A one-dimensional complex A₃B with contact forces

The real line holds three bosons A of mass 1 and charge −1 and one particle B of mass 5 and charge 4. H = Σpᵢ²/2mᵢ + Σgᵢⱼδ(xᵢ − xⱼ) over six pairs (ħ = 1), with the charges' products g(AA) = 1 and g(AB) = −4. Is A₃B stable, and where is the bottom E of its spectrum?

Decimal bounds, including those on the margin of stability, are rounded outwards (lower ones down, upper ones up). Percentages come from the printed bounds.

A pair of reduced mass μ has the cusp exp(−κ|x|), with κ = −μg: κ(AA) = −1 × 1/2 = −1/2 and κ(AB) = 4 × 5/6 = 10/3. So AB is bound at −½ × 10/3 × 4 = −20/3.

Hall–Post: the internal kinetic energy is the sum of the pairs' relative ones with weights (mᵢ + mⱼ)/8, and each weight divides that pair's energy. Dropping the AA repulsion leaves E ≥ −3 × (20/3)/(3/4) = −80/3 ≥ −26.6667.

Barta: E is at least the least Hψ/ψ of any positive ψ. The product ψ of the six cusps cancels every δ, and decays in each gap at the rate a = Σκ of the pairs spanning it. With vᵢ = −∂ᵢ ln ψ/mᵢ, the two orderings up to reflection have
ordering | a | v | Hψ/ψ = −Σ½mv² | probability
AAAB | 7/3, 17/3, 10 | −7/3, −10/3, −13/3, 2 | −49/18 − 50/9 − 169/18 − 10 = −83/3 | 7/37
AABA | 7/3, 17/3, 7/3 | −7/3, −10/3, 2/3, 7/3 | −49/18 − 50/9 − 10/9 − 49/18 = −109/9 | 30/37
The least value, in AAAB, proves E ≥ −83/3 ≥ −27.6667. The probabilities go as 1/Πa, and averaging gives E ≤ −557/37 ≤ −15.0540.

The v need not be a gradient. Squaring ∂ᵢ + mᵢvᵢ proves E ≥ −max Σ½mv² whenever the separation speeds of two neighbours, before and after their exchange, add up to at least −2g: −2 for AA and 8 for AB. The optimum rounds to this, with v reversed and negated in mirror images.
ordering | v | Σ½mv²
AAAB | −1.5, −2.5, −3.5, 1.5 | 16
AABA | −2.5, −3.5, 0.5, 3.5 | 16
In AABA, for instance, AA has 2 × (−1) = −2, AB has 4 + 4 = 8 with ABAA and BA has 3 + 5 = 8 with AAAB. Hence E ≥ −16.

For an upper bound, let the rate in a gap depend freely on the two groups that it separates: a = 2.7 for A–A₂B, 9.1 for B–A₃ and 5.9 for A₂–AB.
ordering | probability | v | Σ½mv² | contacts Σga
AAAB | 0.2288 | −2.7, −3.2, −3.2, 1.82 | 22.17 | 2.7 + 5.9 − 36.4 = −27.8
AABA | 0.7712 | −2.7, −3.2, 0.64, 2.7 | 13.43 | 2.7 − 23.6 − 10.8 = −31.7
The unrounded entries give E ≤ −15.3756, and sums of 3, 8 and 24 such functions, with identical particles told apart and then symmetrized, give −15.5261, −15.5801 and −15.5954 (1.1 s).

Against E ≤ −15.5954, relative gaps are 71% for Hall–Post, 77% for Barta and 2.6% for the unrounded v, whose bound is −16 (5 ms). Dropping the AA repulsion lowers that to −20.264. Uncertified, the optimum's multipliers (and the trial state) give probability 0.682 (0.738) to AABA and 0.318 (0.262) to AAAB, while ⟨δ⟩ is 1.15 (1.30) for AA and 2.95 (2.93) for AB.

The same bound on the fragments gives thresholds of at least −11.9371 for A + A₂B, −20/3 for A₂ + AB and 0 for B + A₃. So A₃B is stable, by at least 3.6583, or about 23% of |E|.